A stack of two layers of electrons and holes

Fermions with the Coulomb interaction fill parallel planes, each with density 1/(πr_s²) and a neutralizing background in that plane, with no tunnelling. In Hartree units, we bound the ground-state energy per particle, ε, for d = 2, 3 and 10.

Layer | Height z | Charge | r_s | Flavours | Mass
1 | 0 | −1 | 3 | 4 | 2
2 | d | 1 | 8 | 2 | 5

Bounds on ε are rounded outwards (lower ones down, upper ones up). Gaps and the trial's gain come from the printed numbers.

A layer with ν flavours has kinetic energy at least t = 1/(ν m r_s²), and its Fermi sea has the exchange energy −8/(3π√ν r_s). From above, each layer is independently a sea, a polarized sea or a crystal (a polarized determinant of Gaussians on a triangular lattice). Let x be its share of the particles.

Layer | Share x | t | Exchange | Best state | Kinetic | Potential
1 | 64/73 | 0.0139 | −0.141 | crystal | 0.0704 | −0.3061
2 | 9/73 | 0.00156 | −0.0750 | crystal | 0.0102 | −0.1301
So Σxt = 0.0124 and ε ≤ −0.221.

From below (Onsager, Lieb–Narnhofer), smear each charge of layer i, and its background, over a ball of radius Rᵢ, and let zᵢⱼ be the layers' distances. By Newton's theorem that can only lower repulsion, and leaves attraction alone if Rᵢ + Rⱼ ≤ zᵢⱼ. The smeared energy is positive, once the self-energies 3x/(5R) are added. A sheet's potential is −2πn|z|, so unsmearing the backgrounds costs xᵢ⟨|zᵢⱼ + h − h′| − zᵢⱼ⟩/r_s,j² for each ordered pair of layers, h and h′ being heights in their balls. Within a layer that's 18xR/(35r_s²). For hollow shells 3/5 and 18/35 become 1/2 and 2/3.

d = 2 | 1 | 2
R | 1.41 | 0.59
R/r_s | 0.47 | 0.074
self-energy | 0.3731 | 0.1254
own background | 0.0706 | 0.0006
Opposite charges about touch for 1–2 (1.41 + 0.59 ≤ 2). No two layers' balls overlap. So ε ≥ 0.0124 − 0.4985 − 0.0712, which certifies −0.558.

d = 3 | 1 | 2
R | 2.03 | 0.97
R/r_s | 0.68 | 0.12
self-energy | 0.2591 | 0.0763
own background | 0.1017 | 0.0010
Opposite charges about touch for 1–2 (2.03 + 0.97 ≤ 3). No two layers' balls overlap. So ε ≥ 0.0124 − 0.3354 − 0.1027, which certifies −0.426.

d = 10 | 1 | 2
R | 3.2 | 6.8
R/r_s | 1.1 | 0.85
self-energy | 0.1644 | 0.0109
own background | 0.1603 | 0.0067
Opposite charges about touch for 1–2 (3.2 + 6.8 ≤ 10). No two layers' balls overlap. So ε ≥ 0.0124 − 0.1753 − 0.1670, which certifies −0.330.

ε ≥ | d = 2 | d = 3 | d = 10
equal shells | −0.554 (R = 1) | −0.421 (R = 1.5) | −0.352 (R = 2.7)
unequal shells | −0.496 | −0.400 | −0.343
unequal balls | −0.558 | −0.426 | −0.330
best gap/0.233, the trial's gain over Σxt | 118% | 77% | 47%